Testing the correlations of four spins 1

Let Cᵢⱼ = ⟨Sᵢ·Sⱼ⟩, with ħ = 1. Does any state have these values?
  (a) C₁₂ = 0.5, C₁₃ = −2, C₁₄ = −0.5, C₂₃ = −1, C₂₄ = −1.9, C₃₄ = −0.2
  (b) C₁₂ = 0.1, C₁₃ = −1.7, C₁₄ = −0.5, C₂₃ = −0.5, C₂₄ = −1.1, C₃₄ = −0.4
  (c) C₁₂ = −0.3, C₁₃ = −1.5, C₁₄ = 0.2, C₂₃ = 0.1, C₂₄ = −1.9, C₃₄ = −0.7
  (d) C₁₂ = −1.2, C₁₃ = 0, C₁₄ = −0.8, C₂₃ = −0.8, C₂₄ = 0, C₃₄ = −1.2

(a) Each lies in a pair's range, [−2, 1]. The total spin S of a group fixes Σ Sᵢ·Sⱼ over its pairs at [S(S+1) − Σ s(s+1)]/2, and two groups with largest spins a ≥ b have a scalar product of at least −b(a + 1). So sums of C have floors, which the tables test on each group of sites.

For three sites, the sum over all pairs is at least (0 − 3·2)/2, at S = 0. The sum from each site in turn to the rest, such as C₁₂ + C₁₃, is at least (−1)·3.
sites | all pairs ≥ −3 | each site with the rest ≥ −3
1 2 3 | −2.5 | −1.5, −0.5, −3
1 2 4 | −1.9 | 0, −1.4, −2.4
1 3 4 | −2.7 | −2.5, −2.2, −0.7
2 3 4 | −3.1 | −2.9, −1.2, −2.1

So no state has them: C₂₃ + C₂₄ + C₃₄ = −1 − 1.9 − 0.2 = −3.1 is 3.3% beyond its floor.

(b) Each lies in a pair's range, [−2, 1].

sites | all pairs ≥ −3 | each site with the rest ≥ −3
1 2 3 | −2.1 | −1.6, −0.4, −2.2
1 2 4 | −1.5 | −0.4, −1, −1.6
1 3 4 | −2.6 | −2.2, −2.1, −0.9
2 3 4 | −2 | −1.6, −0.9, −1.5

For four sites, the sum over all pairs is at least (0 − 4·2)/2, at S = 0. The sum from each site in turn to the rest, such as C₁₂ + C₁₃ + C₁₄, is at least (−1)·4. The three ways of splitting them into two pairs give sums such as C₁₃ + C₁₄ + C₂₃ + C₂₄, of at least (−2)·3.
sites | all pairs ≥ −4 | each site with the rest ≥ −4 | two against two ≥ −6
1 2 3 4 | −4.1 | −2.1, −1.5, −2.6, −2 | −3.8, −1.3, −3.1

So no state has them: C₁₂ + C₁₃ + C₁₄ + C₂₃ + C₂₄ + C₃₄ = 0.1 − 1.7 − 0.5 − 0.5 − 1.1 − 0.4 = −4.1 is 2.5% beyond its floor.

(c) Each lies in a pair's range, [−2, 1].

sites | all pairs ≥ −3 | each site with the rest ≥ −3
1 2 3 | −1.7 | −1.8, −0.2, −1.4
1 2 4 | −2 | −0.1, −2.2, −1.7
1 3 4 | −2 | −1.3, −2.2, −0.5
2 3 4 | −2.5 | −1.8, −0.6, −2.6

sites | all pairs ≥ −4 | each site with the rest ≥ −4 | two against two ≥ −6
1 2 3 4 | −4.1 | −1.6, −2.1, −2.1, −2.4 | −3.1, −0.7, −4.4

So no state has them: C₁₂ + C₁₃ + C₁₄ + C₂₃ + C₂₄ + C₃₄ = −0.3 − 1.5 + 0.2 + 0.1 − 1.9 − 0.7 = −4.1 is 2.5% beyond its floor.

(d) Each lies in a pair's range, [−2, 1].

sites | all pairs ≥ −3 | each site with the rest ≥ −3
1 2 3 | −2 | −1.2, −2, −0.8
1 2 4 | −2 | −2, −1.2, −0.8
1 3 4 | −2 | −0.8, −1.2, −2
2 3 4 | −2 | −0.8, −2, −1.2

sites | all pairs ≥ −4 | each site with the rest ≥ −4 | two against two ≥ −6
1 2 3 4 | −4 | −2, −2, −2, −2 | −1.6, −4, −2.4

All pass, which alone proves nothing. They belong to the mixture of 60% (1,2)(3,4) and 40% (1,4)(2,3), where (i,j) is a singlet and an arrow a fully polarized spin.